Delsarte–Yudin bounds for 19 particles on the sphere S³ with the attractive–repulsive power law r⁴ − 8r

N = 19 classical particles lie on the unit sphere in ℝ⁴, and r is the chord between two. The energy E sums r⁴ − 8r over all 171 pairs, and E₀ is its minimum. Particles may coincide.

Bounds are rounded outwards (lower ones down, upper ones up). Gaps and the slack on the trial come from the printed bounds, and shares of the slack are rounded so that they add up.

Write r⁴ − 8r as f(t), with t = x·y = 1 − r²/2. The zonal polynomials of S³ are P₁ = t, P₂ = (4t² − 1)/3, P₃ = 2t³ − t, P₄ = (16t⁴ − 12t² + 1)/5, P₅ = (16t⁵ − 16t³ + 3t)/3, … By the addition theorem, each structure factor S_k = 1 + (2/19) Σ_pairs P_k(t) is a sum of squares. For h = Σ c_k P_k,
E = 180.5 c₀ − 9.5 h(1) + Σ_pairs (f − h) + 9.5 Σ_(k≥1) c_k S_k,
so E₀ ≥ 180.5 c₀ − 9.5 h(1) if h ≤ f and c₁, c₂, … ≥ 0. Numerically f = −5.86 − 1.79 P₁ + 4.55 P₂ + 0.753 P₃ + 0.452 P₄ + 0.304 P₅ + 0.219 P₆ + … The negative P₁ term rules out h = f.

Linear programs find h, and interval arithmetic proves h ≤ f. The dual optimum (uncertified) gives a particle w partners at each contact point t, and its first negative S_k shows the least degree worth trying next.
degree | t (w) with w ≥ 0.01 | f(t) | lower bound | next S_k ≤ −0.002 (k ≤ 20) | seconds
1 | 0.206 (18) | −7.56 | −1293 | S₂ = −4.0 | 0.01
2 | 0.456 (18) | −7.161 | −1224.3 | S₃ = −3.8 | 0.04
3 | 0.124 (11.4), 0.733 (6.6) | −7.52, −5.561 | −1162.1 | S₆ = −1.3 | 0.05
6 | 0.123 (8.8), 0.37 (5.1), 0.837 (4.2) | −7.519, −7.392, −4.461 | −1158.4 | S₇ = −0.94 | 0.05
8 | 0.079 (8.8), 0.459 (5.5), 0.83 (3.7) | −7.465, −7.151, −4.549 | −1158.3 | – | 0.06

The best of 300 descents has, numerically, 4 kinds of site (8 + 8 + 2 + 1), with t from −0.316 to 0.786. Its S_k start 7.0, 0.53, 0.29, 0.62, 0.064, 0.24. Its verified energy gives −1158.3 ≤ E₀ ≤ −1135.1. Random positions average −1002.9, so the correlation energy (the amount that the upper bound saves) is 132.2. Relative to the correlation energy, the gap is 119% at degree 1, 67% at 2, 20% at 3, 18% at 6 and 18% at 8.

A short certificate is exactly
h = −6.506 + 2.29 P₂ + 2.2 P₃ + 0.36 P₆,
with h ≤ f proved on 15 subintervals. It has h(1) = −1.656 against f(1) = 0, so E₀ ≥ −1158.7. Its slack on the trial is 23.6. From unrounded values, the S_k supply 78.5% of that, including S₂ (49.2%), S₃ (25.9%) and S₆ (3.4%). The table shares out the rest, assigning the trial's pairs to the nearest local minimum of f − h.
t | P₂, P₃, P₆ | f | h | pairs | share of slack
0.123 | −0.313, −0.119, −0.094 | −7.519 | −7.519 | 61 | 18.1%
0.35 | −0.17, −0.264, 0.122 | −7.431 | −7.433 | 62 | 1.1%
0.834 | 0.594, 0.326, −0.211 | −4.499 | −4.504 | 48 | 2.3%

The same h gives E₀ ≥ −3.253N² + 0.828N for every N.
N | lower | upper
17 | −926.1 | −906.8
18 | −1039.1 | −1017.8
19 | −1158.7 | −1135.1
20 | −1284.7 | −1258.7
21 | −1417.2 | −1388.8